Bazley's bounds for two particles in a two-dimensional trap, with van der Waals repulsion

Two particles in ℝ² have H = ½(p₁² + p₂² + r₁² + r₂²) + V in oscillator units, with V = 200/r⁶ at distance r. E is the second level with relative angular momentum 1 (as for polarized fermions) and an unexcited centre of mass.

Bounds are rounded outwards (lower ones down, upper ones up). Gaps come from the printed numbers.

Write the state as f(r) times the free r exp(−r²/4). On f, H = 3 + K + V, and means ⟨…⟩ have the weight r³ exp(−r²/2). Here Krᵏ = k rᵏ − k(k + 2) rᵏ⁻², so Kr² = −8 + 2r². ⟨Krᵏ⟩ = 0 gives ⟨r²⟩ = 4, ⟨r⁴⟩ = 24, ⟨r⁶⟩ = 192, ⟨r⁸⟩ = 1920 and ⟨r¹⁰⟩ = 23040.

K has eigenfunctions f₀ = 1 and f₁ = 1 − (1/4)r², at 0 and 2, and ⟨f₁²⟩ = ⟨1 − (1/2)r² + (1/16)r⁴⟩ = 1 − 2 + 3/2 = 1/2. If P projects on the first n, Schwarz's inequality gives Bazley's V ≥ P(PV⁻¹P)⁻¹P. K plus this smaller operator is an n × n matrix with all other levels untouched, so its levels are lower bounds. V⁻¹ = r⁶/200 needs
⟨f₀|r⁶|f₀⟩ = ⟨r⁶⟩ = 192
⟨f₀|r⁶|f₁⟩ = ⟨r⁶ − (1/4)r⁸⟩ = 192 − 480 = −288
⟨f₁|r⁶|f₁⟩ = ⟨r⁶ − (1/2)r⁸ + (1/16)r¹⁰⟩ = 192 − 960 + 1440 = 672.
Normalized, V⁻¹ ≈ [[0.9600, −2.036], [−2.036, 6.720]], which is inverted before rounding.
For n = 2, inverting and adding K gives [[2.9167, 0.8839], [0.8839, 2.4167]], with second eigenvalue 2.6667 + √(0.25² + 0.8839²) ≈ 3.585 < 4, so E − 3 ≥ 3.585.

Against the weight's r³, ⟨r⁻⁶⟩ diverges, so first-order theory gives no upper bound. Here are the bounds on E − 3, with gaps relative to V's shift of this level, about 2.31.
n | lower | below the final upper bound
2 | 3.585 | 31%
3 | 3.975 | 14%
4 | 4.007 | 13%
8 | 4.266 | 1.8%
16 | 4.3038 | 0.18%
32 | 4.30791 | 0.0051%
Inner projections and Rayleigh–Ritz on 24 powers of r, odd ones included and the trial ones starting at r² (0.22 s), give 4.308012 ≤ E − 3 ≤ 4.308028. Altogether 7.308012 ≤ E ≤ 7.308028.